Bounds on the magnetization curve of the spin-1 Heisenberg antiferromagnet on the frustrated bilayer kagome lattice, J = (1/5, 1, 1/5)

Spins 1 sit on the infinite frustrated bilayer kagome lattice. Its 2D cell has six sites (A1 to A6), and A3(−1,1) is A3 shifted by (−1,1) cells. Each cell's 27 bonds form three symmetry classes:
class 1, J₁ = 1/5: A1–A3, A1–A3(−1,1), A1–A5, A1–A5(0,1), A2–A4, A2–A4(1,−1), A2–A6, A2–A6(1,0), A3–A5, A3–A5(1,0), A4–A6, A4–A6(0,1) (in a layer, making separate nets)
class 2, J₂ = 1: A1–A4, A2–A3, A5–A6 (rungs, making dimers)
class 3, J₃ = 1/5: A1–A2, A1–A2(−1,1), A1–A6, A1–A6(0,1), A2–A5, A2–A5(1,0), A3–A4, A3–A4(1,−1), A3–A6, A3–A6(1,0), A4–A5, A4–A5(0,1) (diagonals between the layers, making a connected net)
H = Σ J Sᵢ·Sⱼ − h Σ Sᶻᵢ counts each bond once, with ħ = 1. Bound the ground-state energy per site e at every h ≥ 0, and the field h* at which all spins become polarized.

Decimal bounds and ranges are rounded outwards (lower ends down, upper ends up). Gaps come from the rounded bounds.

Let c₁, c₂, c₃ be the mean of ⟨S·S⟩ over each class, and m that of ⟨Sᶻ⟩. Then e = (2/5)c₁ + (1/2)c₂ + (2/5)c₃ − hm. A piece with total spin T has Tᶻ ≤ T, so any rising line under its levels, plotted against T, is an operator inequality in Tᶻ. Averaged over the piece's symmetry copies, it holds for these means in any state. S₁, S₂, … are a piece's spins as listed, and a sum of spins shares its letter with its quantum number.

The bond A1–A3 has levels −2, −1, 1 at T = 0, 1, 2, so c₁ ≥ max[−2, 2m − 2, 4m − 3].
The bond A1–A4 likewise gives c₂ ≥ max[−2, 2m − 2, 4m − 3].
The bond A1–A2 likewise gives c₃ ≥ max[−2, 2m − 2, 4m − 3].
(a) On the 6-site simplex {A1, A2, A3, A4, A5, A6}, T = S₁+…+S₆ gives (the sum of all pairs' products among S₁, S₂, S₃, S₄, S₅, S₆) = (1/2)T(T+1) − 6. Its lowest level for each T is −6, −5, −3, 0, 4, 9, 15 at T = 0, 1, 2, 3, 4, 5, 6, and Tᶻ averages to 6m. So
  6c₁ + 3c₂ + 6c₃ ≥ max[−6, 6m − 6, 12m − 7, 18m − 9, 24m − 12, 30m − 16, 36m − 21].

Minimizing e under these, with c₁ ≤ 1, c₂ ≤ 1, c₃ ≤ 1 and |m| ≤ 1, gives a broken line:
h | optimal c₁, c₂, c₃ | optimal m | e ≥
0 to 1 | 1, −2, −1 | 0 | −1
1 to 7/5 | 1, −5/3, −1 | 1/6 | −5/6 − (1/6)h
7/5 to 9/5 | 1, −4/3, −5/6 | 1/3 | −3/5 − (1/3)h
9/5 to 14/5 | 1, −1, −1/2 | 1/2 | −3/10 − (1/2)h
14/5 to 16/5 | 1, −1/3, −1/6 | 2/3 | 1/6 − (2/3)h
16/5 to 18/5 | 1, 1/3, 1/3 | 5/6 | 7/10 − (5/6)h
above 18/5 | 1, 1, 1 | 1 | 13/10 − h
As e is concave in h, and its slope is at least −1, only the corners need proof, each by a positive combination of the inequalities. For example:
  h = 0: e = (3/10)c₂ + (1/5)(2c₁ + c₂ + 2c₃) ≥ −3/5 − 2/5 = −1
  h = 9/5: e = (3/10)(c₂ − 2m) + (1/5)(2c₁ + c₂ + 2c₃ − 6m) ≥ −3/5 − 3/5 = −6/5
  h = 18/5: e = (3/10)(c₂ − 4m) + (1/5)(2c₁ + c₂ + 2c₃ − 12m) ≥ −9/10 − 7/5 = −23/10

Trial states give upper bounds. In the cone state the spins have azimuth 0° at A1, 0° at A2, 180° at A3, 180° at A4, 0° at A5, 180° at A6 in every cell, and one polar angle θ. So e ≤ −(1/2) sin²θ + (13/10) cos²θ − h cos θ, which is least at cos θ = (5/18)h, up to 1.
State 1 has each class-2 bond at its lowest level with T = Tᶻ = 0: c₁ = 0, c₂ = −2, c₃ = 0 and m = 0, so e ≤ −1.
State 2 has each class-2 bond at its lowest level with T = Tᶻ = 1: c₁ = 1/4, c₂ = −1, c₃ = 1/4 and m = 1/2, so e ≤ −3/10 − (1/2)h.
State 3 has all spins up: c₁ = 1, c₂ = 1, c₃ = 1 and m = 1, so e ≤ 13/10 − h.

The pieces are added one at a time below. Gaps are relative to 1.000, the size of the trial energy at h = 0. The last column is what the inequalities allow once e is at most the trial energy, before that is rounded.
h | e ≥ from bonds | with (a) | e ≤ | gap | m over its saturated value
0 | −2.600 | −1.000 | −1.000 (state 1) | 0% | ≤ 0.00
1 | −2.600 | −1.000 | −1.000 (state 1) | 0% | ≤ 0.17
2 | −2.600 | −1.300 | −1.300 (state 2) | 0% | 1/2
3 | −2.800 | −1.834 | −1.800 (state 2) | 3.4% | 0.50 to 0.84

For 0 < h < 1 the lower bound meets state 1, which proves a magnetization plateau at m = 0. For 9/5 < h < 14/5 the lower bound meets state 2, which proves a magnetization plateau at m = 1/2, or 1/2 of saturation. Above h = 18/5 the lower bound equals the polarized state's energy, so h* ≤ 18/5 = 3.6. The cone is lower than that state up to h = 18/5. So h* = 18/5 exactly.